Is Seidl's plan optimal for three electrons with a softened Coulomb repulsion?

On a continuous line, the unit cells from x = 0 to 10 have constant densities ρ = A 0.1, B 0.15, C 0.2, D 0.25, E 0.3, F 0.45, G 0.6, H 0.4, J 0.3, K 0.25. Pairs at distance d repel with w = 1/√(d² + 36). V is the least mean repulsion of any plan, a joint distribution of the 3 positions with density ρ.

Bounds on V are rounded outwards (lower ones down, upper ones up), and percentages come from the printed numbers. Numbers after “at least” are rounded down, and those after “within” up, as is the constant κ.

With ∫xρ = 17.3 and ∫x²ρ = 116.70, the mean d² of a pair is at most (116.70 − 299.29/3) ≈ 16.9, which would need a fixed centre of mass. As w is falling and convex in d², V ≥ 0.412.

The running totals of ρ are 0.1, 0.25, 0.45, 0.7, 1, 1.45, 2.05, 2.45, 2.75, 3. Seidl's plan puts particles where they reach t, t + 1 and t + 2, for t uniform in (0, 1), moving linearly through
t | positions | repulsion, at the unrounded positions
0 | 0, 5, 6.92 | 0.396
0.05 | 0.5, 5.11, 7 | 0.404
0.1 | 1, 5.22, 7.13 | 0.412
0.25 | 2, 5.56, 7.5 | 0.425
0.45 | 3, 6, 8 | 0.435
0.7 | 4, 6.42, 8.83 | 0.439
0.75 | 4.17, 6.5, 9 | 0.439
1 | 5, 6.92, 10 | 0.435
Integrating over t gives V ≤ 0.42966659. The plan would be optimal if w were convex in d, but w is concave below d ≈ 4.24. The tangent at d = 7.64 stays under w down to 0, and using it on that stretch makes w convex and gives V ≥ 0.41194417. The two differ because neighbours come within 1.89.

A plan on cell centres becomes a continuous one, with the same distances, when all particles slide together across their cells. This one gives V ≤ 0.42661:
probability | cells | d | repulsion, rounded
0.05 | AGG | 6, 6, 0 | 0.117851 + 0.117851 + 0.166667 = 0.402369
0.05 | AGH | 6, 7, 1 | 0.117851 + 0.108465 + 0.164399 = 0.390715
0.15 | BGH | 5, 6, 1 | 0.128037 + 0.117851 + 0.164399 = 0.410287
0.2 | CGH | 4, 5, 1 | 0.138675 + 0.128037 + 0.164399 = 0.431111
0.15 | DFJ | 2, 5, 3 | 0.158114 + 0.128037 + 0.149071 = 0.435222
0.1 | DGJ | 3, 5, 2 | 0.149071 + 0.128037 + 0.158114 = 0.435222
0.05 | EFJ | 1, 4, 3 | 0.164399 + 0.138675 + 0.149071 = 0.452145
0.25 | EFK | 1, 5, 4 | 0.164399 + 0.128037 + 0.138675 = 0.431111

For a lower bound, take any plan and round each coordinate up or down at random, independently and without bias, to a mesh of spacing h. That adds a variance of h²/6 on average, so if w″ ≤ κ the repulsion rises by at most κh²/6 for each pair, or κh²/2 in all. Here w″ peaks at d² = 54, and κ = 0.000937 suffices. Whatever the plan, each cell's weight goes equally to its ends, giving node occupations m. So for any potential u on the nodes, the rounded plan costs at least the mesh bound, Σmu + min(repulsion − Σu), minimized over all their configurations. For h = 1, with an optimal u rounded:
x = 0, 1, 2, 3, 4, 5, 6, 7, 8, 9, 10: m = 0.05, 0.125, 0.175, 0.225, 0.275, 0.375, 0.525, 0.5, 0.35, 0.275, 0.125; u = 0, 0.01877, 0.03914, 0.05973, 0.07941, 0.09231, 0.09642, 0.0893, 0.07409, 0.05441, 0.03313
Rounded down, Σmu is 0.219395 and the minimum is 0.204980, with particles at 4, 5 and 9.

Finer meshes, with upper bounds from sliding plans across cells of side h (the best of which stands for V in gap/V), give
h | nodes | mesh bound | κh²/2, rounded up | V ≥ | V ≤ | gap/V | time
1 | 11 | 0.42437 | 0.00047 | 0.42390 | 0.42661 | 0.64% | 0.01 s
1/2 | 21 | 0.42526 | 0.00012 | 0.42514 | 0.42580 | 0.16% | <0.01 s
1/4 | 41 | 0.425464 | 0.000030 | 0.425434 | 0.425600 | 0.039% | 0.02 s
1/8 | 81 | 0.425515 | 0.000008 | 0.425507 | 0.425550 | 0.010% | 0.05 s
1/16 | 161 | 0.4255281 | 0.0000019 | 0.4255262 | 0.4255368 | 0.0025% | 0.2 s
1/32 | 321 | 0.42553144 | 0.00000046 | 0.42553098 | 0.42553361 | 0.00062% | 1 s

In the finest mesh plan, particles can coincide, and the centre of mass has variance 0.32, against 0.86 in Seidl's. A particle's mean distance to its nearest neighbour, by its cell, is (uncertified)
cell | A | B | C | D | E | F | G | H | J | K
Seidl's plan | 4.61 | 3.89 | 3.28 | 2.71 | 2.17 | 1.94 | 2.16 | 1.94 | 2.25 | 2.79
mesh plan | 6.29 | 5.15 | 3.83 | 2.43 | 0.83 | 1.26 | 1.03 | 1.00 | 2.62 | 4.22

The best of these bounds are 0.42553098 ≤ V ≤ 0.42553361, so Seidl's plan is too high by at least 0.97%. Changing the range in w = 1/√(d² + s), and taking the better of the mesh h = 1/16 and the bounds from Seidl's plan:
s | V ≥ | V ≤ | Seidl's plan | which is
4 | 0.795158 | 0.795205 | 0.795205 | within 0.0060%, but not proved optimal
12.25 | 0.61336 | 0.61340 | 0.61605 | too high by at least 0.43%
90.25 | 0.292498 | 0.292503 | 0.294462 | too high by at least 0.66%
324 | 0.162662 | 0.162663 | 0.163155 | too high by at least 0.30%